A moment bootstrap for the Kondo–Hubbard model on the simple cubic lattice at n = 1

Spin-½ electrons move on an infinite three-dimensional lattice. Each site i also has a localized spin ½, labelled i′. The bond vectors, in the lattice basis, are (1,0,0), (0,1,0), (0,0,1). Each site has six bonds.

  H = −Σ_bonds t T_ij + Σ_sites [(U/2) q_i² + J_K S_i·S_i′],

with T_ij = Σ_σ (c†_iσ c_jσ + h.c.), q_i = n_i − 1 and S_i the spin at i. Here t = 1, U = 1 and J_K = 1.5. There is n = 1 electron per site, and e is the ground-state energy per site. Which families of operators raise the lower bound on e most?

Bounds on e are rounded outwards (lower ones down, upper ones up). Gaps and percentages come from the rounded bounds.

For any operators O_a, the matrix ⟨O_a† O_b⟩ is positive semidefinite. The expectation values (moments) of a ground state averaged over the symmetries of H, particle–hole included, obey this. So the least energy of all symmetric moments that do, and that have the given density, is a lower bound, which a sum of squares certifies. Sites are named by position, so 100 is the site at (1,0,0). The equation of motion
  [c↑(111), H] = −[c↑(011) + c↑(101) + c↑(110) + c↑(112) + c↑(121) + c↑(211)] + (n↓(111) − ½) c↑(111) + 0.75(S(111′)·σ c(111))↑
suggests which O to try, with σ the Pauli matrices.

Positive density matrices on single bonds, kept throughout, give e ≥ −5.7989. At that optimum the amplitudes g = ⟨c†_i↑ c_j↑⟩ around the unprimed orbital of a site have Σg² = 6 × 0.4951² ≈ 1.471, above Pauli's limit ⟨n↑⟩(1 − ⟨n↑⟩) = 0.500 × 0.500 ≈ 0.250. Operators are taken from windows: those of radius 0 to 2, counted in bonds, around the site 000 hold 1, 7 and 25 sites. Taking as O every c_i and c†_i in the largest window gives −3.1868. That optimum has Σg² = 6 × 0.188² ≈ 0.212. The orbital is empty, spin up, spin down or doubly occupied with probabilities 0.049, 0.451, 0.451 and 0.049, for which Cauchy–Schwarz allows 0.451(√0.049 + √0.049)² ≈ 0.088, so no state has these moments. Adding b_iσ = (2n_i,−σ − 1)c_iσ and S_i′ c_i gives −2.2337. With windows of radius 0, 1 and 2 this bound is −5.7989, −2.3753 and −2.2337.

Upper bounds come from trial states. Uncorrelated sites, filled at random so as to minimize just the on-site terms, have energy −1.125. A Fermi sea among frozen local spins (hardly any net spin) gives e ≤ −1.8507. Separate rods holding 1/2 of the bonds, in matrix-product states of bond dimension 50, give e ≤ −1.6059. A gap is the distance from a lower bound to −1.8507, relative to the energy −1.125 + 1.8507 = 0.7257 gained over the uncorrelated sites.

Each round now tries every remaining family and keeps the best. One-site operators fill the window of radius 2, and the others that of radius 1, which has 6 bonds. Here a pair i, j is a bond; a triple i, j, k is any three connected sites; l is two bonds from i. Adjoints and all spin components are included, and an index may be primed. The 3-site ρ is the density matrix of the sites 000 001 010 and 000 001 002. A ground state also has ⟨[H, O]⟩ = 0, which is tried for number-conserving O of low degree whose equation needs no new moments. Each entry is the rise of the rounded lower bound, in percent of the distance 0.3830 from −2.2337 to the upper bound, and 0 stands for anything under 0.05.
family | new moments at first | round 1 | round 2 | round 3 | round 4
{n_i, n_i², S_i S_i′, S_i, c†_i c_j} | 105 | 0 | 0 | 0 | 0
{c_i c_i, c_i c_j} | 13 | 0 | 0 | 0 | 0
q_i c_j | 22 | 0 | 0.1 | 0.2 | 0.2
S_i c_j | 66 | 0.6 | kept | kept | kept
c†_i c_j c_j | 22 | 0 | 0 | 0.1 | 0.1
S_i b_j | 66 | 0.2 | 0.2 | 0.2 | kept
q_i b_j | 22 | 0 | 0 | 0 | 0
c†_i c_j c_k | 119 | 0 | 0 | 0 | 0
q_i q_j c_k | 104 | 0 | 0 | 0 | 0
c_i c_j c_k | 20 | 0 | 0 | 0 | 0
S_i S_l | 84 | 0 | 0.2 | 0 | 0
3-site ρ | 774 | 0 | 0.3 | kept | kept
⟨[H, O]⟩ = 0 | 0 | no equations | 0 | 0 | 0.1

In the ladder each row adds to those above it. The last columns are some uncertified means at one optimum. Sums and limits use their unrounded values.
added | moments | largest matrix | seconds for this solve alone | lower bound | gap | S_i·S_i′ | q_i² | T_ij | Σg² | its Cauchy–Schwarz limit
bonds only | 25 | 10 | <0.1 | −5.7989 | 544% | −0.062 | 0.472 | 1.980 | 1.471 | 0.249
c_i | 28 | 25 | <0.1 | −3.1868 | 184% | −0.653 | 0.098 | 0.752 | 0.212 | 0.088
{b_i, S_i′ c_i} | 52 | 75 | <0.1 | −2.2337 | 53% | −0.332 | 0.311 | 0.630 | 0.149 | 0.214
S_i c_j | 118 | 99 | 0.2 | −2.2314 | 52% | −0.324 | 0.320 | 0.635 | 0.151 | 0.217
3-site ρ | 858 | 99 | 3 | −2.2304 | 52% | −0.322 | 0.321 | 0.636 | 0.152 | 0.218
S_i b_j | 890 | 123 | 5 | −2.2295 | 52% | −0.321 | 0.322 | 0.636 | 0.152 | 0.218
q_i c_j | 902 | 135 | 4 | −2.2288 | 52% | −0.319 | 0.323 | 0.637 | 0.152 | 0.219
all the others at once | 1473 | 294 | 13 | −2.2269 | 52% | −0.323 | 0.329 | 0.636 | 0.152 | 0.221
A spin with six neighbours has Σ_j S_i·S_j ≥ −2. In the row 'bonds only', the unprimed orbital of a site holds a spin with probability 0.528, which allows −1.056, yet the sum is −2.326. The later rows respect this to 0.01 on that orbital.

From the bound −2.2288 after round 4, leaving out {b_i, S_i′ c_i} costs 0.2763; c_i costs 0.1372; S_i c_j costs 0.0036; 3-site ρ costs 0.0012; S_i b_j costs 0.0010; q_i c_j costs 0.0007.

The gap 0.3762 of the best bound splits among the terms of H by the difference of their uncertified means:
term | coefficient per site | mean in the bound | in the best trial state | part of the gap
S_i·S_i′ | 1.5 | −0.3230 | −0.1002 | 0.334
q_i² | 0.5 | 0.3293 | 0.4196 | 0.045
T_ij | −3 | 0.6357 | 0.6368 | −0.003

Result: −2.2269 ≤ e ≤ −1.8507, a gap of 52%.